Relaxation rate of a birth–death process with stimulated and spontaneous emission

A count n = 0, 1, 2, … rises by one at rate b(n) = 0.5(n + 1) (stimulated and spontaneous emission) and falls by one at rate d(n) = 0.1n(n + 6) (recombination with an excess partner). Bound the generator's gap Δ, with no cut-off on n.

Bounds are rounded outwards (lower ones down, upper ones up). Percentages come from the printed bounds.

For any observable f, the differences f(n+1) − f(n) decay under a tridiagonal matrix whose row n is −d(n), a(n) = b(n) + d(n+1), −b(n+1). Constants drop out, so its lowest level is Δ. A positive trial vector with successive ratios v(n) gives Chen's Barta-type bound Δ ≥ inf κ(n), κ = a(n) − d(n)/v(n−1) − b(n+1)v(n).
With v = 1, κ = 0.2n + 0.2, and runs 0.2, 0.4, 0.6, 0.8, 1, 1.2, …. Its least value is at n = 0, so Δ ≥ 1/5.

From π(n+1)/π(n) = b(n)/d(n+1), the equilibrium π runs 0.381, 0.272, 0.170, 0.094, 0.047, 0.021, 0.0089, 0.0034, …, with median 1. Hardy's inequality gives Δ ≥ 1/(4B), where B is the largest product of a tail's probability and the resistance Σ1/(πb) between it and the median. From the unrounded π, the largest on each side are 1/b(0) = 2 for n = 0 and 0.177 × 7.60 for n ≥ 3. So Δ ≥ 1/(4 × 2) ≥ 0.125.

To force κ ≥ x, take p(n) = b(n+1)v(n) from the pivots p(n) = a(n) − x − b(n)d(n)/p(n−1):
n | b | d | a | p at x = 0.49, rounded down | at 0.5, up
0 | 0.5 | 0 | 1.2 | 0.71 | 0.7
1 | 1 | 0.7 | 2.6 | 1.12 | 1.1
2 | 1.5 | 1.6 | 4.2 | 1.56 | 1.52
3 | 2 | 2.7 | 6 | 2.04 | 1.95
4 | 2.5 | 4 | 8 | 2.6 | 2.38
5 | 3 | 5.5 | 10.2 | 3.36 | 2.77
6 | 3.5 | 7.2 | 12.6 | 4.61 | 3.01
7 | 4 | 9.1 | 15.2 | – | 2.61
8 | 4.5 | 11.2 | 18 | – | −1.81
As p(6) ≥ b(7), continue with v = 1. Then κ(7 + j) − 0.49 ≥ 0.2j + 1.11 ≥ 0, so Δ ≥ 0.49. The pivot −1.81 shows that a finite block has a level at or below 0.5, so Δ ≤ 0.5.

The same two tests, with x optimized:
pivots kept | tail v | Δ ≥ | Δ ≤ | width over the best upper bound | seconds
2 | 1 | 0.311 | 0.810 | 100.1% | 0.02
4 | 1 | 0.451 | 0.573 | 24% | 0.02
6 | 1 | 0.4915 | 0.514 | 4.5% | 0.02
8 | 1 | 0.49764 | 0.5006 | 0.59% | 0.02
10 | 1 | 0.498292 | 0.49859 | 0.060% | 0.02
12 | 1 | 0.498345 | 0.498369 | 0.0048% | 0.03
14 | 1 | 0.498349 | 0.498351 | <0.001% | 0.03

So 0.498349 ≤ Δ ≤ 0.498351, a width of under 0.001% of the upper bound. Hardy reaches 25% of that bound, and v = 1 reaches 40%. The test function n has ⟨b⟩/Var n ≈ 1.14/2.07, about 1.11 times that bound (uncertified).